Free energy of a spin-1 Heisenberg cluster on a 2×3 grid with both diagonals

Quantum spins a, b, c, d, e, f of size 1 have H = ΣJ S·S′ = a·b + a·e + b·c + b·d + b·f + c·e + d·e + e·f − (a·d + b·e + c·f). With ħ and Boltzmann's constant 1, bound F = −T ln Z at T = 2.

Bounds are rounded outwards (lower ones down, upper ones up), and the gaps between them come from the printed numbers.

There are 3⁶ = 729 states. With X = S(S + 1) = 2, the means mₙ of Hⁿ over them are m₁ = 0, m₂ = ΣJ²XX′/3 = (8×2² + 3×2²)/3 = 44/3 and, with eight triangles, abd, abe, ade, bce, bcf, bde, bef and cef, m₃ = (2/3)ΣΠ(JX) − ΣJ³XX′/6 = (2/3)(−8×8) − 20/6 = −46. Exact integer traces give the next ones as 6440/9, −152290/27, 1805656/27, −57906646/81.

Adding angular momenta, b·(a + c + d + f) ≥ −5, −a·d ≥ −1, e·(a + c + d + f) ≥ −5, −b·e ≥ −1 and −c·f ≥ −1, so H ≥ −13. Likewise b·(a + c + d + f) ≤ 4, −a·d ≤ 2, e·(a + c + d + f) ≤ 4, −b·e ≤ 2 and −c·f ≤ 2, so H ≤ 14.

Z/729 is the mean over the spectrum of φ(x) = exp(−(1/2)x), whose derivatives alternate in sign. A Gauss, Radau or Lobatto rule replaces the spectrum by a few weighted nodes with the same first K moments. It fixes none, one or both of those two ends as nodes, and the others are the roots of an orthogonal polynomial. By Hermite's remainder it overestimates Z if it has a node at −13, and otherwise underestimates it.
K = 2: Radau gives (44/551) φ(−13) + (507/551) φ(44/39) ≈ 53.11 + 0.52, so F ≥ −21.148.
   Radau gives (147/158) φ(−22/21) + (11/158) φ(14) ≈ 1.571 + 6×10⁻⁵, so F ≤ −14.086.
K = 3: Lobatto gives 0.05472 φ(−13) + 0.9182 φ(91/251) + 0.02703 φ(14) ≈ 36.397 + 0.766 + 2×10⁻⁵, so F ≥ −20.414.
   Gauss, from the roots of 66x² + 207x − 968, gives 0.31053 φ(−5.7065) + 0.6895 φ(2.570) ≈ 5.386 + 0.191, so F ≤ −16.620.
K = 4: Radau, from the roots of 22485x² + 8013x − 259258, gives 0.0205212 φ(−13) + 0.42485 φ(−3.5785) + 0.5546 φ(3.222) ≈ 13.650 + 2.543 + 0.111, so F ≥ −18.767.
   Radau, from the roots of 22299x² + 103596x − 291791, gives 0.23875 φ(−6.6219) + 0.7549 φ(1.976) + 0.006377 φ(14) ≈ 6.544 + 0.281 + 6×10⁻⁶, so F ≤ −17.024.
K = 5: Lobatto, from the roots of x² + 1.4359x − 11.922, gives 0.0169572 φ(−13) + 0.363298 φ(−4.2446) + 0.617796 φ(2.8087) + 0.00194904 φ(14) ≈ 11.28 + 3.03 + 0.15 + 2×10⁻⁶, so F ≥ −18.527.
   Gauss, from the roots of x³ + 7.641x² − 24.82x − 66.07, gives 0.07608 φ(−9.519) + 0.4876 φ(−1.858) + 0.4363 φ(3.736) ≈ 8.88 + 1.23 + 0.07, so F ≤ −17.824.
K = 6: Radau, from the roots of x³ + 3.1926x² − 26.409x − 14.776, gives 0.010498 φ(−13) + 0.1509 φ(−6.771) + 0.4930 φ(−0.5311) + 0.3456 φ(4.109) ≈ 6.983 + 4.456 + 0.643 + 0.044, so F ≥ −18.175.
   Radau, from the roots of x³ + 9.1368x² − 17.873x − 85.641, gives 0.0593044 φ(−10.0672) + 0.44437 φ(−2.488) + 0.49576 φ(3.419) + 0.00056337 φ(14) ≈ 9.102 + 1.542 + 0.090 + 5×10⁻⁷, so F ≤ −17.930.

Twenty traces took 0.3 s. Gaps are relative to −T ln 729 − F, which is 4.92 at the last row's midpoint, and K = 11 is skipped.
K | F ≥ | F ≤ | gap
6 | −18.175 | −17.930 | 5.0%
7 | −18.144 | −18.078 | 1.3%
8 | −18.112 | −18.092 | 0.41%
9 | −18.1095 | −18.1059 | 0.073%
10 | −18.10784 | −18.10691 | 0.019%
12 | −18.107705 | −18.107679 | 0.00053%
13 | −18.1077017 | −18.1076989 | 5.7×10⁻⁵%
For the lower bound at K = 6, the bond-by-bond floor −19 gives −18.713.

The susceptibility has χT = tr M²e^(−H/T)/Z, with M = ΣSᶻ. The same rules bound that trace, on the spectrum weighted by M², and it is divided by the opposite bound on Z. The mean of M² over all states is ΣX/3 = 4, that of M²H is (2/9)ΣJXX′ = 40/9, and higher powers of H give 484/9, −104/9, 157220/81, −2380760/243. With K = 12:
T | F ≥ | F ≤ | χT ≥ | χT ≤
8 | −53.773 | −53.772 | 3.417 | 3.418
4 | −28.666 | −28.665 | 2.854 | 2.855
2 | −18.108 | −18.107 | 2.202 | 2.203
1 | −14.805 | −14.800 | 1.98 | 2.01
1/2 | −13.82 | −13.77 | 1.83 | 2.14